Moment hierarchy for the transverse-field Ising ferromagnet on a bond-depleted diamond lattice, J = (−1, −0.4, −0.5), h = 2

Spins 1/2 with Pauli matrices X, Y, Z sit on an infinite diamond lattice with 1/4 of its bonds removed. Its 3D cell has eight sites (A1, A2, B1, B2, C1, C2, D1, D2), and B1(−1,0,0) is B1 shifted by (−1,0,0) cells. Each cell's twelve bonds form three symmetry classes:
class 1, J₁ = −1: A1–B1, A1–B2, A2–B1(−1,0,0), A2–B2 (making chains)
class 2, J₂ = −0.4: B1–C1, B1–C2(0,1,−1), B2–C1(0,0,1), B2–C2 (making chains)
class 3, J₃ = −0.5: A1–D1, A1–D2, A2–D1(−1,−1,0), A2–D2(0,−1,0) (making chains)
H = Σ J ZᵢZⱼ − h Σ Xᵢ counts each bond once, with h = 2. Bound the ground-state energy per site, e.

Bounds and proved ranges are rounded outwards (lower ends down, upper ends up). Gaps and percentages come from the printed numbers.

Let z₁, z₂, z₃ be the means of ⟨ZZ⟩ over each class and x(A), x(B), x(C), x(D) those of ⟨X⟩ over each letter's sites. Then e = −0.5 z₁ − 0.2 z₂ − 0.25 z₃ − 0.5 x(A) − 0.5 x(B) − 0.5 x(C) − 0.5 x(D). Squares give a first bound. Products are symmetrized, so that anticommuting strings cancel, and a string outside H is bounded by ±1.
Call A1 site 0 and B1, B2, D1, D2 sites 1 to 4, with T₁ = Z₀Z₁+Z₀Z₂, T₂ = Z₀Z₃+Z₀Z₄ and T₃ = X₀. For V = −1.12 + 0.25 T₁ + T₃,
  0 ≤ V² = 1.2544 − 0.56 T₁ − 2.24 T₃ + 0.0625 T₁² + 0.5 T₁T₃ + T₃².
On average T₁ = 2z₁, T₃ = x(A), T₁² ≤ 4, T₁T₃ = 0 and T₃² = 1, so −1.12 z₁ − 2.24 x(A) ≥ −2.5044.
Call B1 site 0 and A1, A2(1,0,0), C1, C2(0,1,−1) sites 1 to 4, with T₁ = Z₀Z₁+Z₀Z₂, T₂ = Z₀Z₃+Z₀Z₄ and T₃ = X₀. For V = −1.12 + 0.25 T₁ + T₃,
  0 ≤ V² = 1.2544 − 0.56 T₁ − 2.24 T₃ + 0.0625 T₁² + 0.5 T₁T₃ + T₃².
On average T₁ = 2z₁, T₃ = x(B), T₁² ≤ 4, T₁T₃ = 0 and T₃² = 1, so −1.12 z₁ − 2.24 x(B) ≥ −2.5044.
Call C1 site 0 and B1, B2(0,0,−1) sites 1 to 2, with T₁ = Z₀Z₁+Z₀Z₂ and T₂ = X₀. For V = −1.08 + 0.2 T₁ + T₂,
  0 ≤ V² = 1.1664 − 0.432 T₁ − 2.16 T₂ + 0.04 T₁² + 0.4 T₁T₂ + T₂².
On average T₁ = 2z₂, T₂ = x(C), T₁² ≤ 4, T₁T₂ = 0 and T₂² = 1, so −0.864 z₂ − 2.16 x(C) ≥ −2.3264.
Call D1 site 0 and A1, A2(1,1,0) sites 1 to 2, with T₁ = Z₀Z₁+Z₀Z₂ and T₂ = X₀. For V = −1.12 + 0.25 T₁ + T₂,
  0 ≤ V² = 1.2544 − 0.56 T₁ − 2.24 T₂ + 0.0625 T₁² + 0.5 T₁T₂ + T₂².
On average T₁ = 2z₃, T₂ = x(D), T₁² ≤ 4, T₁T₂ = 0 and T₂² = 1, so −1.12 z₃ − 2.24 x(D) ≥ −2.5044.
Multiplying by 0.2232, 0.2232, 0.2315 and 0.2232 and adding gives e ≥ −2.21551 + R, with the remainder R = −0.00004 z₁ + 0.00002 z₂ − 0.00002 z₃ − 0.00004 x(A) − 0.00004 x(B) + 0.00004 x(C) − 0.00004 x(D) (rounded away from zero). Since z₁ ≤ 1, z₂ ≥ −1, z₃ ≤ 1, x(A) ≤ 1, x(B) ≤ 1, x(C) ≥ −1 and x(D) ≤ 1, R ≥ −0.00024. So e ≥ −2.2158.

Any state bounds e from above. These repeat a unit along the given cell vectors, perhaps with commuting or disjoint gates on top, so that interval arithmetic can evaluate them on the infinite lattice.
optimized unit | repeated by | e ≤
eight unentangled spins | (1,0,0) (0,1,0) (0,0,1) | −2.0170
eight spins with 12 commuting gates exp(−iθSᶻSᶻ), one a bond, in local axes | (1,0,0) (0,1,0) (0,0,1) | −2.0830
one 16-site cluster | (1,0,1) (1,−1,0) (0,1,−1) | −2.0688
one 16-site cluster joined by four 4-site gates | (1,1,−1) (1,0,1) (0,1,0) | −2.0878

The matrix ⟨P†Q⟩ over any list of operators is positive semidefinite in every state. A ground state averaged over symmetries keeps its energy, so entries can be equated under translations and 4 point operations, and many vanish or coincide by spin symmetries and time reversal. Optimizing over the remaining entries, or moments, is a semidefinite program, whose dual certificate is verified in interval arithmetic. Lists are centred on A1, B1, C1 and D1, with 1 included, and reach is the sum of an operator's sites' distances from the centre, in bonds. For example, with A1, B1, D1, B2 as sites 0 to 3, the matrix's real part includes
P \ Q | Z₀ | Z₁ | Z₂ | Z₃ | iY₀
Z₀ | 1 | z₁ | z₃ | z₁ | x(A)
Z₁ | z₁ | 1 | ⟨Z₁Z₂⟩ | ⟨Z₁Z₃⟩ | 0
Z₂ | z₃ | ⟨Z₁Z₂⟩ | 1 | ⟨Z₂Z₃⟩ | 0
Z₃ | z₁ | ⟨Z₁Z₃⟩ | ⟨Z₂Z₃⟩ | 1 | 0
iY₀ | x(A) | 0 | 0 | 0 | 1

rung | operators added (how many at each centre) | moments | e ≥ | relative gap to −2.0878 | seconds
1 | X, Y, Z to reach 1 (15+15+9+9); H's own bond strings to reach 1 (4+4+2+2) | 57 | −2.1314 | 2.1% | <0.1
2 | X, Y, Z to reach 2 (39+39+27+27); H's own bond strings to reach 5 (28+28+22+22) | 634 | −2.1020 | 0.68% | 0.2
3 | other Pauli strings on bonds to reach 1 (32+32+16+16) | 1042 | −2.0971 | 0.45% | 0.5
4 | X, Y, Z to reach 4 (177+180+141+138) | 3590 | −2.0923 | 0.22% | 14
Three-spin products live on connected triples.

Starting from rung 3's −2.0971, each group of operators is either dropped or extended by one shell, and the extensions' gains were used to choose rung 4:
operators | e ≥ if dropped | next reach (how many) | moments | e ≥ if extended
X, Y, Z | −2.1165 | 3 (87+87+69+69) | 1983 | −2.0931
H's own bond strings | −2.0971 | 7 (64+64+48+48) | 1876 | −2.0971
other Pauli strings on bonds | −2.1020 | 3 (96+96+64+64) | 2458 | −2.0963
products of spins two steps apart | absent | 2 (126+126+63+63) | 3138 | −2.0959
three-spin products | absent | 2 (162+162+27+27) | 2912 | −2.0962
Dropping X, Y, Z costs most, 0.0194 or 209% of that rung's gap. Of the extensions that were run, that of X, Y, Z gains most, 0.004 or 43% of that rung's gap.

Rung 4 raises the −2.2158 worked out above to −2.0923, with a separate certificate that isn't printed. So −2.0923 ≤ e ≤ −2.0878, which is 0.0708 to 0.0753 below the unentangled state's −2.0170. Quantum Monte Carlo on 1152 sites at temperature 1/10 gives an uncertified −2.0913 ± 0.0007. Minimizing and maximizing a mean under rung 3 and e ≤ −2.0878 bounds it too.
symmetry-averaged mean | rung 4, uncertified | best trial state | proved range
z₁ | 0.279 | 0.256 | 0.190 to 0.441
z₂ | 0.114 | 0.091 | 0.019 to 0.260
z₃ | 0.143 | 0.127 | not run
x(A) | 0.909 | 0.920 | not run
x(B) | 0.914 | 0.926 | not run
x(C) | 0.987 | 0.990 | not run
x(D) | 0.979 | 0.983 | 0.918 to 0.998
ZZ on A1–A2 (2 steps) | 0.122 | not run | −0.005 to 0.388
ZZ on A1–C1 (2 steps) | 0.048 | not run | −0.051 to 0.221
ZZ on A1–B1(−1,0,0) (3 steps) | 0.064 | not run | −0.134 to 0.376
ZZ on A1–B1(0,1,0) (3 steps) | 0.031 | not run | not run
ZZ on A1–C1(0,1,0) (4 steps) | 0.010 | not run | not run

At other values of h, rung 3 and a state with commuting gates, its repeating unit and angles chosen afresh for each row, give these bounds, beside some of the rung's uncertified means:
h | e ≥ | e ≤ | relative gap | x(A) | x(B) | x(C) | x(D) | ZZ on A1–A2
0.5 | −1.0390 | −1.0381 | 0.087% | 0.19 | 0.20 | 0.54 | 0.46 | 0.97
1 | −1.2835 | −1.2739 | 0.75% | 0.44 | 0.46 | 0.82 | 0.75 | 0.80
1.5 | −1.6498 | −1.6242 | 1.6% | 0.73 | 0.74 | 0.94 | 0.91 | 0.46
2.5 | −2.5740 | −2.5677 | 0.25% | 0.94 | 0.94 | 0.99 | 0.99 | 0.10
3 | −3.0605 | −3.0571 | 0.11% | 0.96 | 0.96 | 0.99 | 0.99 | 0.06
4 | −4.0447 | −4.0433 | 0.035% | 0.98 | 0.98 | 1.00 | 1.00 | 0.03